Weighted cluster bounds for the Hubbard model on the checkerboard lattice at n = 1/2

Spin-½ electrons move on an infinite two-dimensional lattice with sites A and B in each cell. Each cell's bonds, with the far end's cell offset in brackets, are of two types:
  α (sides): A–B, A–B(1,0), B–A(0,1), A–B(1,−1)
  β (diagonals): A–A(1,0), B–B(0,1)
Each site has six bonds.

  H = −Σ_bonds t T_ij + Σ_sites U d_i,

with T_ij = Σ_σ (c†_iσ c_jσ + h.c.), n_i = n_i↑ + n_i↓ and d_i = n_i↑ n_i↓. Here t = 1 and U = 8. There are n = 1/2 electrons per site, or 1 per cell, and e is the ground-state energy per site. How well do clusters of 2 to 8 sites, and stars, bound e from below?

Bounds are rounded outwards (lower ones down, upper ones up), and levels are rounded down unless marked “about”. Unless stated otherwise, gaps and percentages come from the printed numbers.

Single bonds. Sharing each site's terms equally among its bonds writes H − μ Σ n_i, with μ = −3, as a sum of two-site operators h.
  α, 4 per cell: h = −T_12 + (4/3)(d_1 + d_2) + 0.5(n_1 + n_2). Its covalent and even ionic singlets form [[1, −2], [−2, 7/3]]. With N = 0 to 4 electrons the lowest levels are 0, −0.5, 5/3 − (2/3)√10 ≥ −0.4416, 11/6 and 14/3.
  β, 2 per cell: the same h as α.
A cell has ⟨Σ n_i⟩ = 1, so e ≥ [4 × (−0.5) + 2 × (−0.5) − 3]/2 = −3.0000.

Stars. Give each site its own terms, with μ = −0.5, and half of each of its bonds. Its neighbours then enter through a single orbital 2, with hopping ½√(Σt²).
  Σt² = 6 × 1², so h = −√1.5 T_12 + 8 d_1 + 0.5 n_1, with lowest levels 0, −1, −1.6267, 4.75 − 0.25√313 ≥ 0.3270 and 9 for N = 0 to 4.
So e ≥ [2 × (−1.6267) − 0.5]/2 = −1.8767.

Upper bounds come from trial states. Uncorrelated sites, filled at random so as to minimize just the on-site terms, have energy 0. A Hartree–Fock state in a doubled cell (local spins up to 0.17, hardly any net spin, densities that differ by up to 0.08 on equivalent sites) gives e ≤ −1.3206. Separate strips holding 7/9 of the bonds, in matrix-product states of bond dimension 50, give e ≤ −1.2836. A gap is the distance from a lower bound to −1.3206, relative to the energy 1.3206 gained over the uncorrelated sites.

Anderson's clusters. Averaging a ground state over the lattice's symmetries keeps its energy and gives equivalent terms equal means. All sites are equivalent. So if a cluster operator h has the same total coefficient, for each type of term, as one cell of H − μ Σ n_i, then 2e − μ = ⟨h⟩, which is at least the lowest level λ of h over all sectors of particle number and Sᶻ. Each bound has its own best μ, and a cluster's means refer to a mixture of the lowest states of h with the right density. The table gives the lower bound on e when each total is shared equally, and when the shares are optimized. Sites are named by position, so B10 is site B of cell (1,0).
row | sites | shape | bonds | largest sector | equal weights | optimized | gap | seconds
(a) | A01 B10 A11 | triangle | 2α 1β | 9 | −2.6667 | −2.6667 | 102% | <0.1
(b) | A01 B10 A11 B11 | complete graph | 4α 2β | 36 | −2.6458 | −2.6458 | 100% | <0.1
(c) | A01 B01 B10 A11 B11 | four triangles, one dangling site | 5α 2β | 100 | −2.4273 | −2.2687 | 72% | 0.2
(d) | A01 B01 A02 B10 A11 B11 | four triangles, 4-ring | 7α 2β | 400 | −2.2692 | −2.0349 | 54% | 0.3
(e) | A01 A02 B10 A11 B11 A12 | five triangles | 6α 3β | 400 | −2.3227 | −2.0962 | 59% | 0.5
(f) | A01 A02 B10 A11 B11 A12 B12 | eight triangles | 8α 4β | 1225 | −2.2327 | −1.8345 | 39% | 1
(g) | A01 B01 A02 B10 A11 B11 A12 B12 | eight triangles, 4-ring | 10α 4β | 4900 | −2.1213 | −1.7877 | 35% | 9
Optimized, (d) with 6 sites beats every equal-weight row.

Number the sites as listed, from 1. Row (c) has bonds α 12 13 15 34 45, β 14 35. Its optimized weights, at μ = −0.36, round to
  h = −1.52 T_12 − 2.04(T_13 + T_15)/2 − 0.44(T_34 + T_45)/2 − 1.66 T_14 − 0.34 T_35 + 8.06 d_1 + 1.05 d_2 + 3.79(d_3 + d_5)/2 + 3.1 d_4 + 1.36 n_1 + 0.22 n_2 − 0.66(n_3 + n_5)/2 − 0.2 n_4.
With 0, 1, 2, … electrons the lowest levels are about 0.00, −2.41, −4.178, −4.176, −4.02, −3.28, −2.13, −0.28, 1.96, 7.18, 17.44. The proved minimum gives e ≥ [−4.1781 − 0.36]/2 ≥ −2.2691. A separate certificate, not shown, has less rounded coefficients, and its own minimum over all particle numbers gives −2.2687.

Row (d) has bonds α 12 14 16 23 36 45 56, β 15 46. Its optimized weights, at μ = −0.69, round to
  h = −1.89(T_12 + T_36)/2 − 1.86(T_14 + T_56)/2 − 0.04 T_16 − 0.49 T_23 + 0.28 T_45 − 2(T_15 + T_46)/2 + 9.02(d_1 + d_6)/2 + 2.51(d_2 + d_3)/2 + 4.47(d_4 + d_5)/2 + 0.79(n_1 + n_6)/2 + 0.43(n_2 + n_3)/2 + 0.16(n_4 + n_5)/2.
The levels are about 0.00, −1.87, −3.368, −3.381, −3.360, −3.13, −2.41, −1.29, 0.38, 3.27, 7.06, 12.66, 18.76. The proved minimum gives e ≥ [−3.3807 − 0.69]/2 ≥ −2.0354. A separate certificate with less rounded coefficients gives −2.0349.

Row (f) has bonds α 13 15 25 27 34 45 56 67, β 14 26 35 57. In its certificate, at μ = −0.41, h is the sum over rows of the coefficient times the average of the operators.
operators | equal share | mean at equal shares (uncertified) | optimized coefficient, rounded
T_ij on α bonds, total −4:
  T_13, T_27, T_34, T_67 | 1/2 | 0.93 | 0
  T_15, T_25, T_45, T_56 | 1/2 | 0.71 | −4
T_ij on β bonds, total −2:
  T_14, T_26 | 1/2 | 0.93 | 0
  T_35, T_57 | 1/2 | 0.71 | −2
d_i, total 16:
  d_1, d_2, d_4, d_6 | 4/7 | 0.02 | 3.89
  d_3, d_7 | 2/7 | 0.02 | 1.95
  d_5 | 1/7 | 0.05 | 10.16
n_i, total 0.82:
  n_1, n_2, n_4, n_6 | 4/7 | 0.49 | −0.3
  n_3, n_7 | 2/7 | 0.49 | −0.15
  n_5 | 1/7 | 0.57 | 1.27
The levels are about 0.00, −1.94, −3.261, −3.256, −3.258, −3.243, −3.238, −3.04, −2.19, −1.33, −0.48, 0.39, 1.25, 5.67, 17.64. The proved minimum gives e ≥ [−3.2610 − 0.41]/2 = −1.8355. A separate certificate with less rounded coefficients gives −1.8345. Equal weights let ⟨T_14⟩ exceed ⟨T_35⟩ by 0.22, and the optimum brings both to about 0.67.

Reweighting (f) gains 0.3982, or 44% of its gap at equal weights. By the unrounded bounds of separate runs, reweighting only T_ij gives 33% of that gain, only d_i gives 2% and only n_i gives 1%. Reweighting all but T_ij gives 2%, all but d_i gives 83% and all but n_i gives 92%.

The gap 0.5139 of (f) splits among the terms of H by the difference of their uncertified means:
term | coefficient per site | mean in the bound | in the best trial state | part of the gap
T_ij on α bonds | −2 | 0.668 | 0.577 | 0.182
T_ij on β bonds | −1 | 0.668 | 0.592 | 0.076
d_i | 8 | 0.021 | 0.053 | 0.256

Result: −1.7877 ≤ e ≤ −1.3206, a gap of 35%. The lower bound comes from row (g), by a separate certificate that is not shown.